Weighted clusters for the spin-1/2 XXZ model on the square-octagon lattice with centred octagons, J = (−0.5, −0.8, −1), Δ = −4

Spins 1/2 sit on the infinite square-octagon lattice with centred octagons. Its 2D cell has five sites (A, B1 to B4), and B4(1,0) is B4 shifted by (1,0) cells. Each cell's 14 bonds form three symmetry classes:
class 1, J₁ = −0.5: B1–B2, B1–B4(1,0), B2–B3(0,1), B3–B4(1,−1) (making squares)
class 2, J₂ = −0.8: B1–B3, B2–B4 (making dimers)
class 3, J₃ = −1: A–B1, A–B1(−1,0), A–B2, A–B2(0,−1), A–B3, A–B3(−1,0), A–B4, A–B4(0,−1) (spokes, making a connected net)
H = Σ J (SˣᵢSˣⱼ + SʸᵢSʸⱼ + Δ SᶻᵢSᶻⱼ) counts each bond once, with Δ = −4 and ħ = 1. Bound the ground-state energy per site, e.

Bounds are rounded outwards (lower ones down, upper ones up), and a tiny safety margin can shift even round values. Gaps and percentages come from the printed numbers.

Let t₁, t₂, t₃ be the means of ⟨SˣSˣ + SʸSʸ⟩ over each class and z₁, z₂, z₃ those of ⟨SᶻSᶻ⟩ over each class. Then e = −0.4 t₁ − 0.32 t₂ − 1.6 t₃ + 1.6 z₁ + 1.28 z₂ + 6.4 z₃. One bond splits by its total Sᶻ, with levels −0.75, −0.25, 0.5 in class 1; −1.2, −0.4, 0.8 in class 2; −1.5, −0.5, 1 in class 3. Term by term, e ≥ −(4/5) × 0.75 − (2/5) × 1.2 − (8/5) × 1.5 = −3.4800.

Any state bounds e from above. These repeat a unit along the given cell vectors, perhaps with commuting or disjoint gates on top, so that interval arithmetic can evaluate them on the infinite lattice.
optimized unit | repeated by | e ≤
five unentangled spins | (1,0) (0,1) | −0.9066
five spins with 14 commuting gates exp(−iθSᶻSᶻ), one a bond, in local axes | (1,0) (0,1) | −1.0011
one 15-site cluster | (1,1) (1,−2) | −0.9854
one 15-site cluster joined by three 4-site gates | (1,1) (1,−2) | −1.0273

For Anderson's cluster bound, spread one cell's total couplings, −2 for t₁, −1.6 for t₂, −8 for t₃, 8 for z₁, 6.4 for z₂ and 32 for z₃, over the matching terms in a cluster, to make an operator W. Averaged over its symmetry copies, ⟨W⟩ = 5e in the ground state, so e ≥ λ/5 for its lowest eigenvalue λ. The weights can be tuned, and other terms added with weights that cancel over equivalent places, since neither changes that average. These are six of 50 clusters tried with tuned weights, each the best trade-off of bound and simplicity in its size range, except V, picked as a weaker contrast:
I, A with five of its eight neighbours: A, B1(−1,0), B3(−1,0), B4(0,−1), B2(0,−1), B3
II, A with seven of its eight neighbours: A, B1(−1,0), B3(−1,0), B4(0,−1), B2(0,−1), B3, B1, B2
III, a class-3 bond with eight of its nine neighbours: A, B1, B3, B2, B2(0,−1), B4, B4(0,−1), B1(−1,0), B3(−1,0), B4(1,0)
IV, a triangle with its nine neighbours: A, B1, B3, A(1,0), B2, B2(0,−1), B4, B4(0,−1), B1(−1,0), B3(−1,0), B4(1,0), B4(1,−1)
V, a class-1 square with its eight neighbours: B1, B2, B3(0,1), B4(1,0), A, A(1,0), A(0,1), A(1,1), B3, B4, B1(0,1), B2(1,0)
VI, a triangle with its nine neighbours and two further sites: A, B1, B3, A(1,0), B2, B2(0,−1), B4, B4(0,−1), B1(−1,0), B3(−1,0), B4(1,0), B4(1,−1), B2(1,0), B2(1,−1)

The table has certified lower bounds on e, with the number of free weights in brackets. The gap is from a row's best bound to the best trial state's energy, relative to that energy's magnitude, 1.0273.
cluster | sites | bonds by class | equal weights | tuned weights | added pair terms | added four-site terms | gap | seconds
I | 6 | 2+2+5 | −1.3925 | −1.3272 (12) | −1.3272 (16) | −1.3272 (60) | 29% | 0.3
II | 8 | 3+3+7 | −1.2576 | −1.2171 (20) | −1.1813 (42) | not run | 15% | 0.7
III | 10 | 5+4+8 | −1.1716 | −1.1439 (28) | −1.1347 (62) | not run | 10% | 4
IV | 12 | 6+4+12 | −1.2243 | −1.1204 (18) | −1.1125 (38) | not run | 8.3% | 6
V | 12 | 4+4+16 | −1.3687 | −1.2417 (2) | none free | not run | 21% | 1
VI | 14 | 6+6+14 | −1.1976 | −1.1122 (22) | −1.1027 (56) | not run | 7.3% | 29
On VI, tuned weights close 50% of the gap from −1.1976 and added pair terms 5.6%. The 10 sites of III beat the 12 of V by 0.107.

Number the sites of V from 1 to 12. Each row's terms share its weight evenly.
for | terms | equal weight | mean in a ground state of that W | tuned weight
t₁ | 1–2, 1–4, 2–3, 3–4 | −2 | 0.223 | −2
t₂ | 1–9, 2–10, 3–11, 4–12 | −1.6 | 0.137 | −1.6
t₃ | 1–5, 1–6, 2–5, 2–7, 3–7, 3–8, 4–6, 4–8 | −4 | 0.116 | −4.8
t₃ | 5–9, 5–10, 6–9, 6–12, 7–10, 7–11, 8–11, 8–12 | −4 | 0.204 | −3.2
z₁ | 1–2, 1–4, 2–3, 3–4 | 8 | −0.181 | 8
z₂ | 1–9, 2–10, 3–11, 4–12 | 6.4 | −0.026 | 6.4
z₃ | 1–5, 1–6, 2–5, 2–7, 3–7, 3–8, 4–6, 4–8 | 16 | −0.015 | 22.6
z₃ | 5–9, 5–10, 6–9, 6–12, 7–10, 7–11, 8–11, 8–12 | 16 | −0.191 | 9.4
Equal weights let z₃ be −0.191 on 5–9 but −0.015 on the equivalent 1–5. Tuning gives these two terms the weights 1.2 and 2.8, and both means become −0.082 in a mixture of the tuned W's lowest states. For total Sᶻ = 0, 1, 2, 3, 4, W's lowest levels are −6.2084, −6.1000, −5.2636, −3.2386, −0.2178, and no other sector goes below the least of them. With these rounded weights, interval Cholesky factorization proves W ≥ −6.2084, so e ≥ −1.2417.

The best lower bound is the table's entry for VI with added pair terms, whose certificate isn't printed. So −1.1027 ≤ e ≤ −1.0273, which is 0.1207 to 0.1961 below the unentangled state's −0.9066. Diagonalizing 10 sites with periods (1,1) (1,−1) gives an uncertified −1.1051, which the lower bound rules out for the infinite lattice.
uncertified mean | optimum of cluster VI | best trial state | difference × coefficient in e
t₁ | 0.2166 | 0.1923 | 0.0097
t₂ | 0.2570 | 0.2431 | 0.0044
t₃ | 0.2023 | 0.1678 | 0.0552
z₁ | −0.0974 | −0.0127 | 0.1355
z₂ | −0.1041 | −0.0319 | 0.0924
z₃ | −0.0502 | −0.0848 | −0.2214
The last column adds up to 0.0758, which differs from cluster VI's gap of 0.0754 owing to rounding.

Retuning cluster IV, without added terms, at other values of Δ gives these bounds, beside some of its uncertified means:
Δ | e ≥ | z₁ | z₂ | z₃
−7 | −1.6316 | −0.04 | −0.04 | −0.10
−6 | −1.4519 | −0.07 | −0.07 | −0.08
−5 | −1.2812 | −0.09 | −0.09 | −0.06
−3 | −0.9727 | −0.08 | −0.10 | −0.05
−2 | −0.8424 | −0.06 | −0.09 | −0.04
0 | −0.6449 | −0.03 | −0.05 | −0.03
Used as a trial state at another Δ, the original ground state has energy e + (−0.4 z₁ − 0.32 z₂ − 1.6 z₃)(Δ + 4), which can't be below that row's bound. Since e ≤ −1.0273, Δ = 0 gives 0.4 z₁ + 0.32 z₂ + 1.6 z₃ ≤ (−0.6449 + 1.0273)/(−4) ≤ −0.095 and Δ = −7 gives 0.4 z₁ + 0.32 z₂ + 1.6 z₃ ≥ (−1.6316 + 1.0273)/3 ≥ −0.202.